The vertical singlet–triplet gap of 1H-azepine, by partitioning

1H-Azepine, C₆H₇N, is the planar ring NH–CH–CH–CH–CH–CH–CH, numbered 1 to 7 in that order. The ring atoms lie on a circle in the yz plane, with z pointing from its centre to N1 and numbers increasing from +z towards +y, and outside bonds are radial. Its bonds, and their symmetric copies, are N1–C2 = 1.39, C2–C3 = 1.35, C3–C4 = 1.48, C4–C5 = 1.35, N–H = 1.01 and C–H = 1.09 Å. Ĥ is the Coulomb Hamiltonian of 8 π electrons (42 more are frozen) in 7 orbitals: π₁² π₂² π₃² π₄² of Hartree–Fock (RHF) in cc-pVDZ, and the 3 virtual π combinations closest to the STO-3G space. Its rounded integrals define a finite-basis problem, not the continuum one. Energies are in mEh, with totals counted from E(RHF) = −285.686 Eh. The Fock levels are π₁ −548 (53% on N1), π₂ −412 (32% each on C4 and C5), π₃ −385 (26% each on C3 and C6), π₄ −237 (20% on N1), π₅ 181 (21% each on C2 and C7), π₆ 365 (25% each on C2 and C7) and π₇ 421 (29% each on C4 and C5). Percentages are uncertified weights of orbitals on atoms and, below, of vectors in excitations i → a of the RHF determinant (only the largest are listed). The active orbitals are then relaxed to minimize the mean energy of the two states below (CASSCF), and keep their names.

Bound G = E(triplet) − E(singlet) between the lowest states of each spin in these orbitals (labels in C₂v), from growing sets of perturbatively selected configurations. Bounds are rounded outwards. Widths are taken from the printed bounds; other table entries, intermediate steps and diagnostics use unrounded values.

As an exception, the bounds on G come from the printed bounds on the two energies. The Ritz bound U is rounded up.

Each set starts from the heaviest configuration in its spin's lowest state, as found by an untimed diagonalization. The kept configurations give a Ritz bound U, with residual r. Replacing Ĥ's block among the others by anything smaller gives a lower bound, as a small Schur complement. Two choices are a flat floor q, and a scaled diagonal U + κ(D − U), with D each configuration's mean energy. The best q and κ are found from that whole block, and proved by Cholesky factorizations. For small r, the scaled bound is usually about U − e₂/κ, where e₂ = Σr²/(D − U) is the second-order correction.

The singlet (254 ¹A₁ states) starts from RHF's occupations. Its largest second-order terms are 11.5 (π₃ π₄ → π₅ π₆), 9.60 (π₂ π₄ → π₅ π₇) and 4.96 (π₃² → π₅²). With a residual norm of 234.64 and q = 78, the flat bound is 40.17 − √(37.83² + 234.64²) ≈ −197.6.
kept | ms | U | ‖r‖ | q | flat bound | e₂ | κ | scaled bound | state that limits κ
1 | 28 | 2.4 | 235 | 78 | −197.6 | 71.0 | 0.19 | −167.9 | 63% π₄² → π₅²
5 | 26 | −17.8 | 217 | 120 | −192.3 | 61.2 | 0.33 | −151.9 | 53% π₄² → π₅²
11 | 26 | −43.2 | 179 | 225 | −138.6 | 32.0 | 0.44 | −109.4 | 17% π₃ → π₅
29 | 26 | −68.3 | 116 | 269 | −113.8 | 10.6 | 0.48 | −92.7 | 9.4% π₃ π₄² → π₅² π₇
59 | 32 | −77.6 | 65.3 | 453 | −87.2 | 2.66 | 0.50 | −83.6 | 11% π₃ π₄² → π₅² π₇
115 | 45 | −79.9 | 32.4 | 496 | −82.1 | 0.594 | 0.63 | −81.0 | 9.5% π₁ π₄² → π₅² π₆
With 59 kept, the scaled bound is 3.0 under the uncertified −80.643, and the flat one 6.6. Plain U − e₂ is no bound: with 1 kept it gives −68.6, above that −80.643.

The triplet (300 ³B₂ states) starts from π₄ → π₅. Its largest second-order terms are 14.3 (π₃ → π₆), 10.7 (π₂ → π₇) and 5.76 (π₂ π₃ → π₅²). With a residual norm of 220.67 and q = 105, the flat bound is 88.86 − √(16.14² + 220.67²) > −132.5.
kept | ms | U | ‖r‖ | q | flat bound | e₂ | κ | scaled bound | state that limits κ
1 | 35 | 72.8 | 221 | 105 | −132.5 | 84.0 | 0.11 | −114.7 | 51% π₂ → π₅
4 | 33 | 44.0 | 194 | 132 | −111.4 | 48.6 | 0.26 | −71.9 | 31% π₂ → π₅
14 | 35 | 23.8 | 163 | 186 | −85.2 | 28.4 | 0.37 | −44.1 | 40% π₃ π₄ → π₅²
31 | 33 | 9.8 | 125 | 199 | −62.4 | 15.6 | 0.43 | −28.2 | 37% π₃ π₄ → π₅²
68 | 41 | −4.9 | 75.4 | 304 | −26.4 | 4.67 | 0.58 | −13.9 | 8.3% π₃² → π₅ π₆
140 | 67 | −9.6 | 37.2 | 770 | −11.6 | 0.884 | 0.68 | −11.0 | 7.1% π₃² → π₆ π₇
With 68 kept, the scaled bound is 3.3 under the uncertified −10.611, and the flat one 16. Plain U − e₂ is no bound: with 4 kept it gives −4.6, above that −10.611. Ignoring the signs outside the kept 68, as Gershgorin's discs do, would cut κ from 0.58 to −0.30.

Factorizations show that no other symmetry of either spin in this space falls below its bound. Row by row, with the better lower bound, G lies in [−117.1, 240.7], [−54.1, 195.9], [−0.9, 133.2], [40.1, 102.5], [63.7, 78.7] and [68.9, 71.4]. The last is [1.874, 1.943] eV, with a width of 3.6% of the uncertified |G| = 70.03 mEh. In this space the singlet is lower, as row 4 is the first to show.